²⁰⁵Pb in the i13/2–p3/2–f5/2–p1/2 shell model with a surface delta force, spin 5/2

²⁰⁵Pb is modelled as 23 neutrons outside an inert ¹⁸²Pb core, in the finite basis of the orbits 0i13/2, 2p3/2, 1f5/2 and 2p1/2 at ε = 0, 0.7, 1 and 1.6 MeV. They interact only through the surface delta force −4πA δ(Ω₁₂), with all radial integrals set to 1 and A = 0.1 MeV. Bound E, the lowest of the 19 levels with spin I = 5/2 and either parity.

Bounds are rounded outwards (lower ones down, upper ones up). Gaps come from the printed numbers, and each set of other percentages is rounded to sum to 100%, counting any unlisted rest.

Some diagonal elements of the interaction V, in MeV:
p3/2–p3/2, J = 0, 2: −0.20, −0.04
p3/2–f5/2, J = 1…4: 0, −0.03, 0, −0.11
p3/2–p1/2, J = 1, 2: 0, −0.08
f5/2–f5/2, J = 0, 2, 4: −0.30, −0.07, −0.03
f5/2–p1/2, J = 2, 3: −0.12, 0
p1/2–p1/2, J = 0: −0.10
Between J = 0 pairs in i13/2, p3/2, f5/2, p1/2, V ≈ [−0.70, −0.37, −0.46, −0.26; −0.37, −0.20, −0.24, −0.14; −0.46, −0.24, −0.30, −0.17; −0.26, −0.14, −0.17, −0.10].

Average over all determinants of (i13/2)¹⁴ (p3/2)⁴ (f5/2)⁵. Pair counts times means of the unrounded V are 91·(−0.0538) for i13/2–i13/2, 56·(−0.0500) for i13/2–p3/2, 70·(−0.0500) for i13/2–f5/2, 6·(−0.0667) for p3/2–p3/2, 20·(−0.0500) for p3/2–f5/2 and 10·(−0.0600) for f5/2–f5/2. With Σε = 7.8, this centroid, taken without regard to spin, is −5.40.

H is the sum over 253 pairs of V + (ε₁ + ε₂)/22, whose lowest eigenvalues are at least −1.260 (J = 0⁺), −0.455 (J = 2⁺), −0.195 (J = 4⁺) and −0.172 (J = 5⁻). So E ≥ 253·(−1.260) ≥ −318.78. By Sasaki's bound one pair state holds at most (23 − 1)/2 = 11 pairs, so filling the multiplets gives E ≥ 11·(−1.260) + 55·(−0.455) + 99·(−0.195) + 88·(−0.172) ≥ −73.33.

Minimizing ⟨H⟩ over two-body density matrices that obey necessary conditions gives a lower bound. Coupled to good angular momentum, the matrix has 67 entries, with ⟨I²⟩ = 35/4 (which fixes the spin only on average). D, Q and G require ⟨O†O⟩ ≥ 0 for O = aa, a†a† and a†a, and T1 and T2 require ⟨O†O + OO†⟩ ≥ 0 for a†a†a† and a†a†a, in blocks labelled by the rank and parity of O. Where a row's optimum clearly violates a block not yet imposed, one is named.
conditions | blocks, largest size | E ≥ | gap | violated eigenvalue | time
D | 15, 6 | −190.40 | 14223% | G(1⁺): −24 | 20 ms
DQ | 30, 6 | −6.58 | 83% | G(1⁺): −0.91 | 30 ms
DG | 35, 9 | −5.89 | 30% | Q(0⁺): −0.28 | 50 ms
DQG | 50, 9 | −5.68 | 14% | T2(1/2⁻): −0.018 | 60 ms
+T1 | 80, 16 | −5.68 | 14% | T2(1/2⁻): −0.018 | 0.2 s
+T2 | 115, 50 | −5.66 | 12% | – | 2 s
From above, diagonalization in the better parity sector (88 states, 80 ms) gives −5.50. So −5.66 ≤ E ≤ −5.50 MeV, with the lower bound from the +T2 row, whose own certificate isn't printed. Gaps to that upper bound are shares of 1.30 MeV, the depth of V's lowest eigenvalue.

In the trial state, the DQG certificate's squares make up its gap of 0.18 MeV (G 76%, Q 24%). Of its 20 G blocks, these matter most. Listed, from unrounded values, are the lowest eigenvalue at the DQ optimum, the MeV lost if the block is dropped, its squares' value in the trial state, and the main transitions in its leading square.
block | eigenvalue | loss | value | transitions
(1⁺) | −0.91 | 0.32 | 0.02 | 41% p3/2→p3/2, 24% i13/2→i13/2, 18% p1/2→p1/2
(3⁺) | −0.20 | 0.030 | 0.05 | 92% i13/2→i13/2, 5% p1/2→f5/2
(2⁺) | −0.20 | 0.010 | 0.04 | 56% p1/2→p3/2, 30% p1/2→f5/2, 6% f5/2→p3/2
(4⁻) | −0.01 | 0.0068 | 0.02 | 94% f5/2→i13/2, 6% i13/2→f5/2

The orbits' occupations (uncertified), and the number of pairs in the fullest J = 0 state:
optimum | i13/2 | p3/2 | f5/2 | p1/2 | pairs
DQ | 13.59 | 3.76 | 5.48 | 0.17 | 2.78
DQG | 13.77 | 3.80 | 4.90 | 0.53 | 1.57
+T1 | 13.77 | 3.80 | 4.90 | 0.53 | 1.57
+T2 | 13.74 | 3.78 | 4.92 | 0.56 | 1.63
diagonalization | 13.96 | 3.96 | 4.94 | 0.14 | 1.06

The lowest level of each of these spins, with the same H, has these two lower bounds and upper bound:
I | DQG | +T2 | E ≤
1/2 | −5.76 | −5.75 | −5.25
3/2 | −5.73 | −5.72 | −5.22
5/2 | −5.68 | −5.66 | −5.50
7/2 | −5.59 | −5.56 | −4.89
9/2 | −5.47 | −5.43 | −4.71
11/2 | −5.31 | −5.27 | −3.92
13/2 | −5.12 | −5.08 | −4.50
These figures can't order I = 1/2, 3/2 or 7/2 against I = 5/2. Above the I = 5/2 level, I = 9/2 lies at 0.07 to 0.95, I = 13/2 lies at 0.42 to 1.16 and I = 11/2 lies at 0.23 to 1.74 MeV.